Ground-state bootstrap of two coupled Kerr oscillators with one- and two-photon driving

Bosonic modes a and b have, with no cut-off on the number of quanta,
  H = a†²a² − 2a†a − (a†² + a²) + 0.5b†²b² + 2b†b − (b† + b) − 0.25(a†b + b†a).
Bound its lowest eigenvalue E₀ on both sides.

Bounds, including derived ones, are rounded outwards (lower ones down, upper ones up). Widths and growth factors come from the printed numbers, and keep two significant digits.

Means are taken in a ground state, averaged over complex conjugation, so they are real. The equations of motion are
  [a, H] = 2a†a² − 2a† − 2a − 0.25b
  [b, H] = b†b² − 0.25a + 2b − 1
Stationarity, ⟨[O, H]⟩ = 0, gives
  O = a: 2⟨a†a²⟩ − 4⟨a⟩ − 0.25⟨b⟩ = 0
  O = b: ⟨b†b²⟩ − 0.25⟨a⟩ + 2⟨b⟩ − 1 = 0
  O = a²: 4⟨a†a³⟩ − 2⟨a²⟩ − 4⟨a†a⟩ − 0.5⟨ab⟩ − 2 = 0
  O = a†b: −2⟨a†b†a²⟩ + ⟨b†²ab⟩ − 0.25⟨a†a⟩ + 2⟨ab⟩ + 4⟨b†a⟩ + 0.25⟨b†b⟩ − ⟨a⟩ = 0
  O = ab: 2⟨a†a²b⟩ + ⟨b†ab²⟩ − 0.25⟨a²⟩ − 2⟨b†a⟩ − 0.25⟨b²⟩ − ⟨a⟩ = 0
No operator lowers the ground energy, so ⟨O†[H, O]⟩ ≥ 0:
  O = a: −2⟨a†²a²⟩ + 2⟨a²⟩ + 2⟨a†a⟩ + 0.25⟨b†a⟩ ≥ 0
  O = a†: 2⟨a†²a²⟩ − 2⟨a²⟩ + 2⟨a†a⟩ − 0.25⟨b†a⟩ − 2 ≥ 0
  O = b: −⟨b†²b²⟩ + 0.25⟨b†a⟩ − 2⟨b†b⟩ + ⟨b⟩ ≥ 0
  O = b†: ⟨b†²b²⟩ − 0.25⟨b†a⟩ + 4⟨b†b⟩ − ⟨b⟩ + 2 ≥ 0
  O = a†a: 4⟨a²⟩ + 0.25⟨b†a⟩ ≥ 0
  O = a†b: 2⟨a†²b†a²b⟩ − ⟨a†b†²ab²⟩ + 0.25⟨a†b†a²⟩ − 2⟨b†a²b⟩ − 0.25⟨b†²ab⟩ − ⟨b†²b²⟩ + ⟨a†ab⟩ + 0.25⟨b†a⟩ − 4⟨b†b⟩ + ⟨b⟩ ≥ 0

By themselves, squares O†O with O above degree 2 add nothing, since their leading terms can't cancel. They count in the rows that impose both ⟨O†O⟩ ≥ 0 and ⟨O†[H, O]⟩ ≥ 0. The table has the least and greatest ⟨H⟩ that the constraints allow, for all O up to a degree, from exactly checked semidefinite duals. The width between them is relative to 0.257, the best upper bound's gain over the best coherent state, whose energy is about −4.843.

constraints | free moments | lower | upper | width | seconds
squares only | 37 | −5.226 | none | — | 0.05
both, degree 2 | 51 | −5.218 | −1.975 | 13 | 0.2
both, degree 3 | 120 | −5.100387 | −4.437 | 2.6 | 3
both, degree 4 | 228 | −5.100310783 | −5.0983 | 0.0078 | 34

A trial state with 30 oscillator states a mode gives E₀ ≤ −5.100310782. With constraints left out at degree 3, each bound's distance from the opposite end of the best interval, [−5.100310783, −5.100310782], grows by the factor in brackets:

restriction | lower | upper
O above degree 2 only annihilates | −5.153 (×690) | −3.928 (×1.8)
O above degree 2 has at most one creation operator | −5.119 (×250) | −4.381 (×1.1)
no O above degree 2 mixes modes | −5.111 (×140) | −4.241 (×1.3)
⟨O†[H, O]⟩ ≥ 0 only to degree 2, stationarity kept | −5.1028 (×33) | −4.428 (×1.0)
⟨O†O⟩ only to degree 2 | −5.140 (×520) | −3.990 (×1.7)

With ⟨H⟩ at most the trial state's energy, the constraints bound other means, beside uncertified values.

mean of | certified at degree 3 | an optimum with squares only
a†a | [2.2251, 2.2283] | 2.27
b†b | [0.35694, 0.35716] | 0.33
a†²a² | [4.1096, 4.1148] | 3.96
a† + a | [2.9291, 2.9339] | 2.40
a†² + a² | [3.8907, 3.8925] | 3.84
a†b + b†a | [1.7491, 1.7512] | 1.49
a†b† + ab | [1.7226, 1.7252] | 1.46
a†b†ab | [0.78164, 0.78229] | 0.74

The best coherent state, rounded to a = 1.4 and b = 0.6, gives E₀ ≤ −4.833. The ratio ⟨a†²a²⟩/⟨a†a⟩² is in [0.8276, 0.8311], so the number distribution is narrower than Poisson's. The variance of a + a† is in [0.733, 0.770], below the vacuum's 1. The covariance of a†a and b†b is negative, in [−0.0143, −0.0119].